Bazley's bounds for two particles on a 4-sphere, with van der Waals repulsion

Two spin-½ fermions on the surface of a 4-sphere in ℝ⁵ have H = −½(∇₁² + ∇₂²) + V, with V = 20/r⁶ along the chord r, for unit radius. E is the second level of symmetry ³D°, whose states are functions of r times (x₁y₂ − x₂y₁)(z₁ + z₂) + (x₁z₂ − x₂z₁)(y₁ + y₂).

Bounds are rounded outwards (lower ones down, upper ones up). Gaps come from the printed numbers.

Write the state as f(r) times the free state with orbital momenta 1 and 2. On f, H = 7 + K + V, and means ⟨…⟩ have the weight r⁵(4 − r²)³ on [0, 2]. Here Krᵏ = ¼k(k + 12) rᵏ − k(k + 4) rᵏ⁻², so Kr² = −12 + 7r². ⟨Krᵏ⟩ = 0 gives ⟨r²⟩ = 12/7, ⟨r⁴⟩ = 24/7, ⟨r⁶⟩ = 160/21, ⟨r⁸⟩ = 128/7 and ⟨r¹⁰⟩ = 512/11.

K has eigenfunctions f₀ = 1 and f₁ = 1 − (7/12)r², at 0 and 7, and ⟨f₁²⟩ = ⟨1 − (7/6)r² + (49/144)r⁴⟩ = 1 − 2 + 7/6 = 1/6. If P projects on the first n, Schwarz's inequality gives Bazley's V ≥ P(PV⁻¹P)⁻¹P. K plus this smaller operator is an n × n matrix with all other levels untouched, so its levels are lower bounds. V⁻¹ = r⁶/20 needs
⟨f₀|r⁶|f₀⟩ = ⟨r⁶⟩ = 160/21
⟨f₀|r⁶|f₁⟩ = ⟨r⁶ − (7/12)r⁸⟩ = 160/21 − 32/3 = −64/21
⟨f₁|r⁶|f₁⟩ = ⟨r⁶ − (7/6)r⁸ + (49/144)r¹⁰⟩ = 160/21 − 64/3 + 1568/99 = 1472/693.
Normalized, V⁻¹ ≈ [[0.3810, −0.3733], [−0.3733, 0.6372]], which is inverted before rounding.
For n = 2, inverting and adding K gives [[6.1607, 3.6086], [3.6086, 10.6830]], with second eigenvalue 8.42185 + √(2.26115² + 3.6086²) ≈ 12.680 < 16, so E − 7 ≥ 12.680.

Against the weight's r⁵, ⟨r⁻⁶⟩ diverges, so first-order theory gives no upper bound. Here are the bounds on E − 7, with gaps relative to V's shift of this level, about 8.35.
n | lower | below the final upper bound
2 | 12.680 | 32%
3 | 14.925 | 5.1%
4 | 15.033 | 3.8%
8 | 15.3450 | 0.049%
16 | 15.349088 | 0.00021%
32 | 15.349105633 | 2.9×10⁻⁷%
Inner projections and Rayleigh–Ritz on 24 powers of r, odd ones included and the trial ones starting at r (0.22 s), give 15.349105626 ≤ E − 7 ≤ 15.349105657. Altogether 22.349105633 ≤ E ≤ 22.349105657.